Two-sided bounds on the π ionization energies of 4-thiouracil

4-Thiouracil, C₄H₄N₂OS, is the planar ring NH–C(O)–NH–C(S)–CH–CH, numbered 1 to 6 in that order, with O7 on C2 and S8 on C4. The ring atoms lie on a circle in the yz plane, with z pointing from its centre to N1 and numbers increasing from +z towards +y, and outside bonds are radial. It has N1–C2 = 1.39, C2–N3 = 1.39, N3–C4 = 1.38, C4–C5 = 1.45, C5–C6 = 1.36, C6–N1 = 1.37, C2–O7 = 1.22, C4–S8 = 1.66, N–H = 1.01 and C–H = 1.09 Å. Ĥ is the Coulomb Hamiltonian of 10 π electrons (56 more are frozen) in 8 orbitals: π₁² π₂² π₃² π₄² π₅² of Hartree–Fock (RHF) in cc-pVDZ, and the 3 virtual π combinations closest to the STO-3G space. Its rounded integrals define a finite-basis problem, not the continuum one. Energies are in eV, with totals counted from E(RHF) = −735.142 Eh. The Fock levels are π₁ −18.12 (28% on C2), π₂ −14.63 (37% each on N1 and N3), π₃ −14.04 (40% on O7), π₄ −10.64, π₅ −8.77 (58% on S8), π₆ 3.73 (35% on C4), π₇ 6.21 (44% on C2) and π₈ 9.77 (23% on C5). Percentages are uncertified weights of orbitals on atoms and, below, of vectors in excitations i → a of the RHF determinant (only the largest are listed).

ψ is the lowest of 1176 ¹A′ states (in Cs). Bound the vertical ionization energies I₁ ≤ I₂ ≤ …, counted within each symmetry, to ²A″ states of C₄H₄N₂OS⁺ in the same orbitals, with trial spaces of up to n + 1 holes and n particles (1h, 2h1p, …) and sharp floors under higher levels. Bounds are rounded outwards. Widths are taken from the printed bounds; other table entries, intermediate steps and diagnostics use unrounded values.

As exceptions, the intervals for I + ε and comparisons between bounds come from the printed numbers. In the tables, the Ritz value θ₁ is an upper bound, and so is rounded up.

A converged Temple bound fixes ψ's energy at −1.6209. Counted from there, Ritz values θ_j are upper bounds on I_j. Let W be the Gram matrix of their residuals, with W₁₁ = σ₁². Let β_m be level m + 1, rounded down after an untimed diagonalization and proved by a Cholesky factorization, so that I_(m+1) ≥ β_m. If θ_m < β_m, the eigenvalues of the m×m matrix θ_j δ_jk − W_jk/√((β_m − θ_j)(β_m − θ_k)) are lower bounds on I₁ to I_m (Lehmann; Temple for m = 1).

²A″ has 2352 states, beginning with 86% π₅ hole, 81% π₄ hole, 60% π₃ hole and 59% π₂ hole, and β₁ = 9.53, β₂ = 12.37 and β₃ = 12.66. The bare π₅ hole has θ = 8.773 + 1.621, and 23% of its variance is from 2h1p terms; its largest part is 7.6% π₃ π₄ π₅ → π₇ π₈. At 3h2p, θ₁ = 8.332, θ₂ = 9.743, W₁₁ = 5.683, W₂₂ = 7.137 and |W₁₂| = 0.3246. Temple gives I₁ ≥ 8.332 − 5.683/(9.53 − 8.332) ≈ 3.58. For m = 2 the diagonal is 8.332 − 5.683/4.038 = 6.92 and 9.743 − 7.137/2.627 = 7.03, and the coupling 0.3246/√(4.038×2.627) = 0.0997, so I₁ ≥ 6.86 and I₂ ≥ 7.08.
space | size | ms | θ₁ | σ₁ | I₁ ≥ (m = 1) | I₁ ≥ (m = 2) | I₁ ≥ (m = 3) | I₂ without β₁ | I₃ without β₂
1h | 5 | 19 | 10.40 | 6.49 | – | −430 | – | [−10.92, 12.27] | ≤ 15.66
2h1p | 80 | 19 | 9.61 | 5.99 | – | −16.48 | – | [−3.36, 11.08] | ≤ 13.95
3h2p | 470 | 40 | 8.34 | 2.38 | 3.58 | 6.86 | – | [7.08, 9.75] | ≤ 12.72
4h3p | 1280 | 390 | 8.22 | 1.48 | 6.54 | 7.68 | 1.43 | [8.66, 9.60] | [8.77, 12.44]
5h4p | 2027 | 1900 | 8.175 | 0.376 | 8.070 | 8.140 | 8.142 | [9.475, 9.539] | [11.31, 12.38]
6h5p | 2312 | 2800 | 8.1723 | 0.150 | 8.1557 | 8.1668 | 8.1672 | [9.5255, 9.5354] | [12.289, 12.374]
At 6h5p, m = 3 is 3.3 times as tight as Temple. At 4h3p, m = 3 is 4.0 times looser than Temple.

The best bounds, including those from β, compare with Koopmans' theorem (ε is the Fock level, as rounded) as follows, for the distinct tabulated levels enclosed to within 2 eV:
state | largest part | I | width/I | Koopmans' −ε | I + ε
1 ²A″ | 86% π₅ hole | [8.1672, 8.1723] | 0.062% | 8.77 | [−0.6028, −0.5977]
2 ²A″ | 81% π₄ hole | [9.53, 9.5354] | 0.057% | 10.64 | [−1.1100, −1.1046]
3 ²A″ | 60% π₃ hole | [12.37, 12.374] | 0.032% | 14.04 | [−1.670, −1.666]